17 free fermions in a decomino

A · · ·
B C D E
F G H ·
I J · ·

A to J are unit squares. Spinless fermions fill the lowest 17 levels λₙ of the continuum −∇² in their union, which has hard walls. Bound each level and the total energy. Which level is sin πx sin πy?

Bounds are rounded outwards (lower ones down, upper ones up). Gaps and percentages come from the printed bounds.

With area 10, the Li–Yau bound on the sum is 2π×17²/10 ≥ 181.5. Cutting the region into rectangles, and freeing each side that isn't entirely wall, lowers every level. A rectangle's levels are π² times the sum of (half-waves/length)² along x and y:

piece | size | hard on | levels/π²
A | 1×1 | left, right, top | 1 + (1/2)² = 5/4; too high: 1 + (3/2)² = 13/4
BCFGIJ | 2×3 | left, bottom | (1/4)² + (1/6)² = 13/144; (1/4)² + (1/2)² = 5/16; (3/4)² + (1/6)² = 85/144; (1/4)² + (5/6)² = 109/144; (3/4)² + (1/2)² = 13/16; (3/4)² + (5/6)² = 181/144; (1/4)² + (7/6)² = 205/144; (5/4)² + (1/6)² = 229/144; (5/4)² + (1/2)² = 29/16; (3/4)² + (7/6)² = 277/144; (5/4)² + (5/6)² = 325/144; (1/4)² + (3/2)² = 37/16; too high: (3/4)² + (3/2)² = 45/16
DE | 2×1 | right, top | (1/4)² + (1/2)² = 5/16; (3/4)² + (1/2)² = 13/16; (5/4)² + (1/2)² = 29/16; (1/4)² + (3/2)² = 37/16; too high: (3/4)² + (3/2)² = 45/16
H | 1×1 | right, bottom | (1/2)² + (1/2)² = 1/2; too high: (1/2)² + (3/2)² = 5/2

Hard partitions raise every level:

piece | size | levels/π²
A, E | 1×1 | 1 + 1 = 2; too high: 1 + 2² = 5
BCFGIJ | 2×3 | (1/2)² + (1/3)² = 13/36; (1/2)² + (2/3)² = 25/36; 1 + (1/3)² = 10/9; (1/2)² + 1 = 5/4; 1 + (2/3)² = 13/9; 1 + 1 = 2; (1/2)² + (4/3)² = 73/36; (3/2)² + (1/3)² = 85/36; (3/2)² + (2/3)² = 97/36; 1 + (4/3)² = 25/9; (1/2)² + (5/3)² = 109/36; (3/2)² + 1 = 13/4; too high: 1 + (5/3)² = 34/9
DH | 1×2 | 1 + (1/2)² = 5/4; 1 + 1 = 2; 1 + (3/2)² = 13/4; too high: 2² + (1/2)² = 17/4

Crouzeix–Raviart levels μₙ on triangles of diameter at most h give 1/λₙ ≤ 1/μₙ + (0.1893h)² (Liu). This proves λ₁₉ ≥ 32.3, which lets the Lehmann–Goerisch method turn 18 piecewise polynomial Ritz functions into lower bounds. Level by level, there are four lower bounds and two upper ones:

n | ≥ cut | ≥ enclosing 4×4 box | ≥ Liu | ≥ Lehmann | ≤ Ritz | ≤ partitioned
1 | 0.89 | 1.23 | 2.65 | 2.66148 | 2.66149 | 3.57
2 | 3.08 | 3.08 | 5.40 | 5.42752 | 5.42754 | 6.86
3 | 3.08 | 3.08 | 6.61 | 6.65389 | 6.65392 | 10.97
4 | 4.93 | 4.93 | 9.65 | 9.72810 | 9.72812 | 12.34
5 | 5.82 | 6.16 | 11.05 | 11.13609 | 11.13612 | 12.34
6 | 7.47 | 6.16 | 11.62 | 11.70121 | 11.70123 | 14.26
7 | 8.01 | 8.01 | 12.99 | 13.07413 | 13.07415 | 19.74
8 | 8.01 | 8.01 | 15.05 | 15.14967 | 15.14969 | 19.74
9 | 12.33 | 10.48 | 15.94 | 16.03819 | 16.03821 | 19.74
10 | 12.40 | 10.48 | 19.31 | 19.49924 | 19.49929 | 19.74
11 | 14.05 | 11.10 | 19.34 | 19.52608 | 19.52613 | 20.02
12 | 15.69 | 12.33 | 19.60 | 19.73920 | 19.73921 | 23.31
13 | 17.88 | 12.33 | 22.74 | 23.00374 | 23.00387 | 26.60
14 | 17.88 | 15.42 | 24.20 | 24.44578 | 24.44601 | 27.42
15 | 18.98 | 15.42 | 26.53 | 26.83823 | 26.83859 | 29.89
16 | 22.27 | 16.03 | 27.26 | 27.55539 | 27.55600 | 32.08
17 | 22.82 | 16.03 | 27.81 | 28.20051 | 28.20104 | 32.08

Below, bracketing sums the cut and partitioned columns, and the finer Liu row and the last row sum theirs. The other rows are separate runs. Rows with a polynomial degree use Lehmann–Goerisch and Ritz, on meshes that are plain or graded towards the re-entrant corners. Liu's totals are compared with the last upper bound.

method | size | total ≥ | total ≤ | gap/upper | time
bracketing | 4 and 4 pieces | 195 | 331 | 41% | –
Liu, h = 0.35 | 448 edges | 246.6 | – | 12% | 40 ms
Liu, h = 0.088 | 7552 edges | 277.7 | – | 0.96% | 0.8 s
degree 2 | 129 functions | 228 | 293 | 22% | 10 ms
degree 3 | 313 functions | 277.3 | 281.2 | 1.4% | 20 ms
degree 3, graded | 619 functions | 278.9 | 280.8 | 0.68% | 40 ms
degree 5, graded | 2661 functions | 280.3784 | 280.3807 | 0.00082% | 0.1 s

The function sin πx sin πy vanishes on every grid line, so 2π² = 19.739… is an exact level. Only the enclosure of λ₁₂ contains it, so it is that level, and simple. It has 10 nodal domains, where Courant's theorem allows 12.